Effective mass along ∇z from the ground state's density, in a tetragonal lattice with space group P4₂cm

In the infinite continuum, H = −∇² + (∇²√ρ)/√ρ has ground state √ρ, where

ρ = 1 − 0.1 C₁ + 0.15 C₂ + 0.5 C₃
C₁ = cos x + cos y
C₂ = sin 2z
C₃ = sin x sin y sin z

The coordinates are the phases of the reciprocal basis vectors, in which ∇² = ∂x² + ∂y² + 0.25∂z². For small k along ∇z the lowest band is φ|k|². Bound φ = m/m*, which is also a mean-field condensate's superfluid fraction at this density.

Bounds are rounded outwards (lower ones down, upper ones up). Percentages come from the printed numbers.

For periodic u, the state √ρ exp(iκ(z + u)) has energy κ²J, where J = ⟨ρ|∇(z + u)|²⟩ is a mean over the cell. The best u is exact to order κ², so φ = min J/0.25. Subdividing the cell proves 0.4 ≤ ρ ≤ 1.6, so φ ≥ 0.4. By Cauchy–Schwarz, any conserved current also gives a lower bound. A uniform one gives φ ≥ 1/⟨1/ρ⟩ ≥ 0.94, and straight streamlines (Leggett) the mean of each line's harmonic mean, φ ≥ 0.95. At fixed z, ρ averages to 1 + 0.15 sin 2z, so the best u(z) gives the harmonic mean of that, φ ≤ 0.989.

Any u has a residual r = ∇·ρ∇(z + u), and correcting it would lower J by exactly ⟨r (−∇·ρ∇)⁻¹ r⟩. Replacing ρ there by its extremes puts the minimum between J − R/0.4 and J − R/1.6, where R = ⟨r (−∇²)⁻¹ r⟩. These ten waves are needed, with −∇²f = tf:

wave | t | mean square
f₁ = cos 2z | 1 | 1/2
f₂ = sin x sin y cos z | 2.25 | 1/8
f₃ = sin 2z | 1 | 1/2
f₄ = cos x cos 2z + cos y cos 2z | 2 | 1/2
f₅ = sin x sin y sin z | 2.25 | 1/8
f₆ = sin 4z | 4 | 1/2
f₇ = sin x sin y sin 3z | 4.25 | 1/8
f₈ = cos 2x sin 2z + cos 2y sin 2z | 5 | 1/2
f₉ = sin 2x sin y cos z + sin x sin 2y cos z | 5.25 | 1/4
f₁₀ = cos 2x cos 2y sin 2z | 9 | 1/8

∇z·∇C₁ = 0, ∇z·∇C₂ = 0.5 f₁ and ∇z·∇C₃ = 0.25 f₂. So u = 0 has r = 0.075 f₁ + 0.125 f₂ and R = 0.075²×(1/2)/1 + 0.125²×(1/8)/2.25 ≈ 0.003681, giving 0.963 ≤ φ ≤ 0.991. Next vary u in f₁ and f₂.

−∇·(C₁∇f₁) = f₄
−∇·(C₂∇f₁) = f₆
−∇·(C₃∇f₁) = −(1/4) f₅ + (3/4) f₇
−∇·(C₁∇f₂) = (13/8) f₉
−∇·(C₂∇f₂) = (7/8) f₅ + (11/8) f₇
−∇·(C₃∇f₂) = (1/16) f₃ − (5/16) f₈ + (9/16) f₁₀

With coefficients c₁ and c₂, J = 0.25 − 0.075 c₁ − 0.03125 c₂ + 0.5 c₁² + 0.28125 c₂². Near its minimum, u = 0.075 f₁ + 0.056 f₂ has J ≈ 0.246320 and
r = −0.001 f₂ − 0.00175 f₃ + 0.0075 f₄ + 0.002025 f₅ − 0.01125 f₆ − 0.039675 f₇ + 0.00875 f₈ + 0.0091 f₉ − 0.01575 f₁₀.
Then R ≈ 9.304×10⁻⁵ (its largest parts being 50% from f₇, 17% from f₆ and 15% from f₄), so 0.98434 ≤ φ ≤ 0.98505. The best u has the symmetry of ∇z·∇ρ, and all such waves up to a cutoff give:

symmetrized waves in u | J/0.25 ≤ | φ ≥ | φ ≤ | width/(1 − φ) | time
8 with t ≤ 2.25 | 0.98522 | 0.98443 | 0.98503 | 4.0% | 1 ms
20 with t ≤ 5 | 0.984924 | 0.984814 | 0.984897 | 0.55% | 1 ms
47 with t ≤ 10 | 0.9848785 | 0.9848698 | 0.9848764 | 0.044% | 2 ms
105 with t ≤ 18 | 0.98487471 | 0.98487414 | 0.98487457 | 0.0028% | 3 ms

So 1.01535772 ≤ m*/m ≤ 1.01535817. Second order in ρ − 1 gives 1 − 0.003681/0.25, which is provably too high, by about 2.7% of 1 − φ. Along ∇x, φ lies in [0.9803, 0.9804], so that direction is heavier.

Changing the modulation gives:

ρ | second order | certified φ
1 − 0.05 C₁ + 0.075 C₂ + 0.25 C₃ | 0.9963 | [0.9962, 0.9963]
1 + 0.15 C₂ + 0.5 C₃ | 0.9853 | [0.9849, 0.9850]
1 − 0.1 C₁ + 0.5 C₃ | 0.9965 | [0.9964, 0.9965]
1 − 0.1 C₁ + 0.15 C₂ | 0.9888 | [0.9886, 0.9887]